At which order in the interaction does each density-matrix bound fail? Formaldazine (H₂CNNCH₂), (8e, 8o)

The model geometry is C2, with these bond lengths in Å: C1–N1, C2–N2 1.26; N1–N2 1.27; C1–H1, C2–H3 1.09; C1–H2, C2–H4 1.08. Angles: N2–N1–C1 132°, H1–C1–N1 124°, H2–C1–N1 118°. Dihedrals: C2–N2–N1–C1 102°, N2–N1–C1–H1 −10°, H2–C1–N1–N2 169°. H is the Coulomb Hamiltonian of 8 electrons in the 8 active orbitals of a ¹A CASSCF/cc-pVDZ solution, with 11 inner orbitals (6 a, 5 b) kept full. The orbitals listed are the canonical Hartree–Fock orbitals of this H. This finite model is defined by its integrals in double precision, and its lower bounds say nothing about the continuum.

Orbitals (C2 labels; main atomic weights):
1 (b): σ(C1–H2, C2–H4); H2/H4 1s 43%, C 2p 39%
2 (a): σ(C1–H2, C2–H4); H2/H4 1s 44%, C 2p 39%
3 (a): π(C–N); N 2p 49%, C 2p 49%
4 (b): π(C–N); C 2p 50%, N 2p 48%
5 (a): π*(C–N, N–N); C 2p 51%, N 2p 48%
6 (b): π*(C–N, N–N); C 2p 50%, N 2p 49%
7 (b): σ*(C1–H2, C2–H4); H2/H4 1s 54%, C 2p 23%
8 (a): σ*(C1–H2, C2–H4); H2/H4 1s 53%, C 2p 23%

The determinant Φ with occupations |22220000⟩ lies at −186.8774 hartree. E is H's lowest singlet eigenvalue, in millihartree (mEh) from there, and −E will be called the correlation energy. Now let F be Φ's Fock operator and H(λ) = F + λ(H − F), with integrals again in double precision. E(λ) is its lowest singlet eigenvalue minus ⟨Φ|H(λ)|Φ⟩. How do the lower bounds on E(λ)/λ² depend on λ?

Energy bounds are rounded outwards (lower ones down, upper ones up). The gaps and percentages that follow come from the printed numbers.

⟨H⟩ is linear in the one- and two-electron density matrices (the moments), so its minimum under conditions that every state obeys is a lower bound, here certified in interval arithmetic. The minimizing moments are called the optimum. With annihilators a, occupations n = a†a and their total N, ⟨B†B⟩ ≥ 0 for any linear combination B of monomials aa (D), a†a† (Q) or a†a (G). For aaa (T1) or a†aa (T2), the three-electron terms cancel in ⟨B†B + BB†⟩ ≥ 0. The moments are spin-invariant, and obey the sum rules ⟨X(N − 8)⟩ = ⟨XS_z⟩ = 0 for X = 1 or a†a.

The orbital energies are −688, −675, −435, −422, 238, 253, 715, 723 mEh. As λ → 0, E/λ² tends to the MP2 energy. In it, moving electrons i,j → a,b gives −c(x² + y² − xy)/Δ, with the repulsion integrals x = (i,a|j,b) and y = (i,b|j,a), the rise Δ in orbital energies, and c = 1, 2 or 4 orderings of the indices. The largest terms are:
3,4 → 5,6: (3,5|4,6) = −85 and (3,6|4,5) = −64, so −4×(85² + 64² − 85×64)/1348 = −17.5
1,2 → 7,8: (1,7|2,8) = −85 and (1,8|2,7) = −83, so −4×(85² + 83² − 85×83)/2801 = −10.1
4,4 → 6,6: (4,6|4,6) = 91, so −91²/1350 = −6.1
3,3 → 5,5: (3,5|3,5) = 88, so −88²/1346 = −5.8
4,4 → 5,5: (4,5|4,5) = 65, so −65²/1320 = −3.2
3,3 → 6,6: (3,6|3,6) = 66, so −66²/1376 = −3.2
2,2 → 8,8: (2,8|2,8) = 85, so −85²/2796 = −2.6
From unrounded integrals, all terms add up to −61.59 (uncertified).

Bounds on E/λ², from above by the numerically exact full-CI state Ψ, with each gap as a share of that correlation energy. Pauli caps each spin orbital at one electron, and – was not solved. At λ = 2, the lowest state is no longer one that resembles Φ.
λ | weight of Φ | upper | D+Pauli | DQ | DG | DQG | DQG+T1 | DQG+T1+T2
1/32 | 0.99996 | −62.3492 | −114555 (183631%) | −212.8 (241%) | −66.13 (6.1%) | −64.49 (3.4%) | −62.5311 (0.29%) | –
1/16 | 0.99985 | −63.1275 | −57430 (90875%) | −210.1 (233%) | −66.97 (6.1%) | −65.31 (3.5%) | −63.2896 (0.26%) | –
1/8 | 0.9994 | −64.7453 | −28876 (44499%) | −205.7 (218%) | −68.71 (6.1%) | −67.01 (3.5%) | −64.8756 (0.20%) | −64.7456 (0.00046%)
1/4 | 0.9972 | −68.2505 | −14619 (21320%) | −201.2 (195%) | −72.50 (6.2%) | −70.70 (3.6%) | −68.3557 (0.15%) | −68.2518 (0.0019%)
1/2 | 0.9856 | −76.5755 | −7537 (9743%) | −202.7 (165%) | −81.53 (6.5%) | −79.50 (3.8%) | −76.7391 (0.21%) | −76.5843 (0.011%)
1 | 0.899 | −101.4547 | −4092 (3933%) | −1396 (1276%) | −108.60 (7.0%) | −106.05 (4.5%) | −102.050 (0.59%) | −101.5285 (0.073%)
2 | 0.013 | −225.9676 | −2402 (963%) | −1735 (668%) | −238.05 (5.3%) | −233.07 (3.1%) | −226.865 (0.40%) | −226.1099 (0.063%)
−1/2 | 0.9937 | −51.5881 | −10848 (20928%) | −339 (557%) | −54.64 (5.9%) | −53.323 (3.4%) | −52.398 (1.6%) | −51.5911 (0.0058%)
−1 | 0.982 | −44.4194 | −6057 (13536%) | −2305 (5089%) | −47.24 (6.3%) | −46.73 (5.2%) | −46.057 (3.7%) | −44.4454 (0.059%)
seconds at λ = 1 | – | – | 0.2 | 0.2 | 0.3 | 0.4 | 1 | 7.0

If a gap in E goes as λᵖ, then doubling λ multiplies the gap in E/λ² by 2ᵖ⁻².
conditions | λ | p
D+Pauli | 1/32 to 1/16 | 2 + log₂(57366.8725/114492.6508) = 1.0
DQ | 1/32 to 1/16 | 2 + log₂(146.9725/150.4508) = 2.0
DG | 1/32 to 1/16 | 2 + log₂(3.8425/3.7808) = 2.0
DQG | 1/32 to 1/16 | 2 + log₂(2.1825/2.1408) = 2.0
DQG+T1 | 1/32 to 1/16 | 2 + log₂(0.1621/0.1819) = 1.8
DQG+T1+T2 | 1/2 to 1 | 2 + log₂(0.0738/0.0088) = 5.1
To judge by these couplings: D+Pauli fails already at first order; DQ, DG, DQG and DQG+T1 get the second-order (MP2) term wrong; DQG+T1+T2 has an error that falls much faster than λ².

An eigenvalue is the least value of a condition's mean square over B with coefficients of norm 1. These are uncertified, like the moments below (– if above −10⁻⁵).
λ | 1/8 | 1/4 | 1/2 | 1 | 2 | −1/2 | −1
G at the DQ optimum | −0.0067 | −0.021 | −0.083 | −3.0 | −3.0 | −0.21 | −3.0
T1 at the DQG optimum | −0.00005 | −0.00019 | −0.00075 | −0.0040 | −0.14 | −0.00053 | −0.0024
T2 at the DQG optimum | −0.00008 | −0.00037 | −0.0017 | −0.0079 | −0.19 | −0.0014 | −0.0050

At λ = 1/4, the DQ optimum violates G, for example on orbitals 1, 2 [σ(C1–H2, C2–H4)]. Take B₁ = a†₁↑a₂↑ and B₂ = a†₂↓a₁↓.
rounded mean of | Ψ | DQ
B₁†B₁ = (1−n₁↑)n₂↑ = n₂↑ − n₁↑n₂↑ | 0.0003 | −0.0006
B₂†B₂ = n₁↓(1−n₂↓) = n₁↓ − n₁↓n₂↓ | 0.0003 | −0.0006
B₁†B₂ = a†₂↑a₁↑a†₂↓a₁↓ = a†₂↑a†₂↓a₁↓a₁↑ | 0.0001 | 0.0017
The last column's −0.0006 for B₁ is already impossible, and the cross term makes it worse. For B = B₁ − B₂, ⟨B†B⟩ = −0.0006 − 0.0006 − 2×0.0017 = −0.0046, against 0.0004 in Ψ.

At λ = 1/4, the DQG optimum violates T1, for example on orbitals 3, 4 [π(C–N)] and 5, 6 [π*(C–N, N–N)]. Take B₁ = a₅↑a₄↓a₄↑ and B₂ = a₆↓a₄↑a₃↑ (braces are anticommutators).
rounded mean of | Ψ | DQG
{B₁†, B₁} = n₄↑n₄↓n₅↑ + (1−n₄↑)(1−n₄↓)(1−n₅↑) = 1 − n₄↑ − n₄↓ − n₅↑ + n₄↑n₄↓ + n₄↑n₅↑ + n₄↓n₅↑ | 0.00071 | 0.00089
{B₂†, B₂} = n₃↑n₄↑n₆↓ + (1−n₃↑)(1−n₄↑)(1−n₆↓) | 0.00008 | −0.00001
{B₁†, B₂} = −[n₄↑ + (1−n₄↑)]a†₄↓a†₅↑a₆↓a₃↑ = −a†₄↓a†₅↑a₆↓a₃↑ | −0.00016 | −0.00019
The last column's −0.00001 for B₂ is already impossible, and the cross term makes it worse. For B = B₁ + 3B₂, ⟨B†B + BB†⟩ = 0.00089 − 9×0.00001 − 6×0.00019 = −0.00034, against 0.00047 in Ψ.

At λ = 2, the DQ optimum violates G, for example on orbitals 1, 2 [σ(C1–H2, C2–H4)] and 3, 4 [π(C–N)]. Take B₁ = a†₁↑a₃↓ and B₂ = a†₂↑a₄↓.
rounded mean of | Ψ | DQ
B₁†B₁ = (1−n₁↑)n₃↓ = n₃↓ − n₁↑n₃↓ | 0.065 | −0.159
B₂†B₂ = (1−n₂↑)n₄↓ = n₄↓ − n₂↑n₄↓ | 0.065 | −0.168
B₁†B₂ = a†₃↓a₁↑a†₂↑a₄↓ = −a†₂↑a†₃↓a₄↓a₁↑ | 0.003 | 1.103
The last column's −0.168 for B₂ is already impossible, and the cross term makes it worse. For B = B₁ − B₂, ⟨B†B⟩ = −0.159 − 0.168 − 2×1.103 = −2.533, against 0.124 in Ψ.

At λ = 2, the DQG optimum violates T1, for example on orbitals 3, 4 [π(C–N)] and 6 [π*(C–N, N–N)]. Take B₁ = a₆↓a₆↑a₄↑ and B₂ = a₄↑a₃↓a₃↑.
rounded mean of | Ψ | DQG
{B₁†, B₁} = n₄↑n₆↑n₆↓ + (1−n₄↑)(1−n₆↑)(1−n₆↓) = 1 − n₄↑ − n₆↑ − n₆↓ + n₄↑n₆↑ + n₄↑n₆↓ + n₆↑n₆↓ | 0.233 | 0.187
{B₂†, B₂} = n₃↑n₃↓n₄↑ + (1−n₃↑)(1−n₃↓)(1−n₄↑) | 0.042 | 0.013
{B₁†, B₂} = [n₄↑ + (1−n₄↑)]a†₆↑a†₆↓a₃↓a₃↑ = a†₆↑a†₆↓a₃↓a₃↑ | 0.079 | 0.106
In the last column the cross term's size exceeds the Cauchy–Schwarz limit √(0.187×0.013) = 0.049. For B = B₁ − 2B₂, ⟨B†B + BB†⟩ = 0.187 + 4×0.013 − 4×0.106 = −0.185, against 0.085 in Ψ.

At λ = −1, the DG optimum violates Q, for example on orbitals 1, 2 [σ(C1–H2, C2–H4)], 3, 4 [π(C–N)] and 5, 6 [π*(C–N, N–N)]. Take B₁ = a†₅↑a†₆↓, B₂ = a†₅↓a†₆↑, B₃ = a†₃↑a†₄↓ and B₄ = a†₁↑a†₂↓.
rounded mean of | Ψ | DG
B₁†B₁ = (1−n₅↑)(1−n₆↓) = 1 − n₅↑ − n₆↓ + n₅↑n₆↓ | 0.9893 | 0.9896
B₂†B₂ = (1−n₅↓)(1−n₆↑) = 1 − n₅↓ − n₆↑ + n₅↓n₆↑ | 0.9893 | 0.9896
B₃†B₃ = (1−n₃↑)(1−n₄↓) = 1 − n₃↑ − n₄↓ + n₃↑n₄↓ | 0.0029 | 0.0039
B₄†B₄ = (1−n₁↑)(1−n₂↓) = 1 − n₁↑ − n₂↓ + n₁↑n₂↓ | 0.0011 | 0.0016
B₁†B₂ = a₆↓a₅↑a†₅↓a†₆↑ = a†₅↓a†₆↑a₆↓a₅↑ | −0.0027 | −0.0014
B₁†B₃ = a₆↓a₅↑a†₃↑a†₄↓ = a†₃↑a†₄↓a₆↓a₅↑ | −0.0439 | −0.0438
B₁†B₄ = a₆↓a₅↑a†₁↑a†₂↓ = a†₁↑a†₂↓a₆↓a₅↑ | −0.0058 | −0.0126
B₂†B₃ = a₆↑a₅↓a†₃↑a†₄↓ = a†₃↑a†₄↓a₆↑a₅↓ | 0.0301 | 0.0288
B₂†B₄ = a₆↑a₅↓a†₁↑a†₂↓ = a†₁↑a†₂↓a₆↑a₅↓ | 0.0058 | 0.0155
B₃†B₄ = a₄↓a₃↑a†₁↑a†₂↓ = a†₁↑a†₂↓a₄↓a₃↑ | 0.0006 | −0.0015
For B = B₁ − B₂ + 14B₃ + 14B₄, the last column gives ⟨B†B⟩ = 0.9896 + 0.9896 + 196×0.0039 + 196×0.0016 + 2×0.0014 − 28×0.0438 − 28×0.0126 − 28×0.0288 − 28×0.0155 − 392×0.0015 = −0.3476, against 0.6064 in Ψ.

The DQ gap is 181 times the DG gap with repulsion (λ = 1), and 801 times it with attraction (λ = −1).